Young-diagram inequalities for the SU(3) ladder with decorated rungs

For each n ∈ ℤ, the sites aₙ, bₙ and cₙ have three states (colours), P swaps two sites, and

H = Σₙ [P(aₙ, aₙ₊₁) + P(cₙ, cₙ₊₁) − P(aₙ, bₙ) − P(bₙ, cₙ)].

Bound the ground-state energy per cell, e, in exact rationals.

Bounds and percentage ranges are rounded outwards (lower ends down, upper ends up). The gap and percentages come from the printed bounds.

Averaged over n, let x = ⟨P(aₙ, aₙ₊₁) + P(cₙ, cₙ₊₁)⟩/2 and y = ⟨P(aₙ, bₙ) + P(bₙ, cₙ)⟩/2, so that e = 2x − 2y. A block here is two groups of sites, with one coupling inside each and one between them. The sum P(A) of all swaps in a group equals Σ(column − row) over the boxes of its Young diagram, which has at most three rows and is written by row lengths. The swaps across are P(A; B) = P(A ∪ B) − P(A) − P(B), and α⊗β → γ gives the diagrams of A, B and A ∪ B. A block's lowest level, averaged over its images under the lattice's symmetries, is a linear inequality on the means, and a linear program combines these.

Single bonds give x ≥ −1 and y ≤ 1, so e ≥ −2 − 2 = −4. Such blocks of three, four, five or six gain nothing in x and y alone.

All two-group blocks of up to six among seven consecutive sites (ordered a₁, b₁, c₁, a₂, …), with 10 unknowns, stay at −4.

From above, take products of antisymmetrized blocks. A swap is −1 inside one, and between blocks its mean is the chance of equal colours. Periods of 1, 2, 3 and 4 cells were searched.
- Single sites, repeated every two cells: give colour 1 to a₁, b₁, c₁ and colour 2 to a₂, b₂, c₂. Then x = 0 and y = 1, so e ≤ −2.
- Pairs: nothing lower was found.
- Up to three sites: nothing lower was found.

Numerically, weighted clusters of 9 sites certify e ≥ −3.301 (1 s for the best cluster tried), and a matrix-product state of bond dimension 32 certifies e ≤ −2.895 (4 s). The gap between the rational bounds −4 and −2 is 2.00, about 69% of |e| ≈ 2.895. By the numerical bounds, the rational lower bound's own error is 34 to 56% of that gap.

The matrix-product state has x = −0.556 and y = 0.892 (uncertified). Its excess over −4, which includes its own error, is the sum of each inequality's slack times its multiplier:

inequality | slack | multiplier | product
x ≥ −1 | 0.444 | 2 | 0.888
y ≤ 1 | 0.108 | 2 | 0.216

These products, from the rounded means, add up to 1.104.